Four strictly correlated electrons in a super-Gaussian cloud

In continuous three-dimensional space, four electrons have a density ρ ∝ exp(−r³). Pairs at distance d repel with w = exp(−d/5)/d. V is the least mean repulsion of any plan, a joint distribution of the 4 positions with density ρ.

Bounds on V are rounded outwards (lower ones down, upper ones up), and percentages come from the printed numbers.

A first bound uses only ∫r²ρ ≈ 4·0.903 ≈ 3.61. As Σ_{i<j} d² = 4Σ|r_i|² − |Σr_i|², the mean d² of the 6 pairs is at most (2/3)·3.61 ≈ 2.41, and since w is falling and convex in d², V is at least 6 times w at that d²: V ≥ 2.83.

Upper bounds. The mean number N(r) within r is 1, 2, … at r = 0.660, 0.885, 1.12. Cut ρ into 1600 thin shells of equal weight, deal them into 400 equally likely configurations, optimize each one's angles and rotate it at random. Placing electrons at N(r) = t, 1 + t, 2 + t, … for 0 < t < 1 gives V ≤ 3.20036, the zigzag t, 2 − t, 2 + t, 4 − t gives 3.15303, and annealing the deal gives 3.14803 (6 s).

Lower bounds. Suppose w ≥ g = u(r) + u(r′) + Σ_{l≤L} K_l(r, r′) P_l(cos θ) at all radii and mutual angles θ, where each kernel K_l is positive semidefinite. Summed over all pairs and self-pairs, its term is a sum of squared multipole moments, which average at least those of ρ (zero for l > 0). So V ≥ 3∫ρu + ½∬ρρK₀ − ½Σ∫ρK_l(r, r). A semidefinite program finds g in 18 radial splines, and interval arithmetic checks it everywhere, lowering it slightly where needed. Gaps to the best plan are relative to its repulsion:
L | unknowns | V ≥ | gap | time | g at r = r′ = 0.88
0 | 171 | 2.50173 | 21% | 5 s | 0.400
1 | 342 | 3.14761 | 0.013% | 6 s | 0.607 + 0.253 cos θ
2 | 513 | no gain | 0.013% | 6 s | 0.607 + 0.254 cos θ
3 | 684 | no gain | 0.013% | 7 s | 0.608 + 0.257 cos θ
Terms of g under 0.0005 in size are left out.

So 3.14761 ≤ V ≤ 3.14803. What follows is uncertified.

The bound's derivative approximates the Kantorovich potential v = δV/δρ; a trap −v would balance the repulsion. The last three columns are averages over the best plan, for an electron at r and for the count within r:
r | N(r) | ρ | v − v(1.4) | outward force | distance to nearest neighbour | count's variance
0.37 | 0.20 | 0.91 | 1.22 | 1.1 | 1.2 | 0.16
0.55 | 0.61 | 0.81 | 0.996 | 1.3 | 1.2 | 0.24
0.66 | 1.00 | 0.72 | 0.850 | 1.3 | 1.1 | 0.10
0.76 | 1.42 | 0.62 | 0.717 | 1.3 | 1.2 | 0.47
0.84 | 1.79 | 0.53 | 0.613 | 1.3 | 1.2 | 0.76
0.93 | 2.21 | 0.43 | 0.499 | 1.2 | 1.2 | 0.89
1 | 2.53 | 0.35 | 0.415 | 1.2 | 1.2 | 0.68
1.1 | 2.94 | 0.25 | 0.300 | 1.1 | 1.2 | 0.42
1.2 | 3.29 | 0.17 | 0.193 | 1.0 | 1.3 | 0.23
1.4 | 3.74 | 0.061 | 0 | 0.89 | 1.6 | 0.19

How closely the rounded series for g follow w at r = r′ = 0.88:
θ | w | L = 1
15° | 4.158 | 0.851
30° | 2.004 | 0.826
45° | 1.298 | 0.786
60° | 0.953 | 0.734
75° | 0.753 | 0.672
90° | 0.626 | 0.607
105° | 0.542 | 0.542
120° | 0.484 | 0.481
150° | 0.419 | 0.388
180° | 0.400 | 0.354

Each program's dual is a relaxed pair distribution. In any plan 4 + 2⟨Σ_{i<j} P_l(cos θ)⟩ is a mean square, but these distributions need to keep it nonnegative only for l ≤ L:
l | L = 1 | plan
1 | 0.1 | 0.1
2 | 0.1 | 0.1
3 | 9 | 9
4 | 4 | 4
5 | 0.6 | 0.6
6 | 6 | 6

Some of the plan's configurations, as radii and angles from the outermost, with their repulsion before rounding:
1.1 at 0°, 1.1 at 112°, 1.1 at 111°, 0.29 at 106°: repulsion 3.08
1.0 at 0°, 1.0 at 109°, 1.0 at 109°, 0.43 at 110°: repulsion 3.20
1.3 at 0°, 0.88 at 107°, 0.84 at 107°, 0.51 at 100°: repulsion 3.20
1.4 at 0°, 0.79 at 105°, 0.78 at 105°, 0.58 at 99°: repulsion 3.17
1.5 at 0°, 0.80 at 105°, 0.68 at 101°, 0.63 at 99°: repulsion 3.14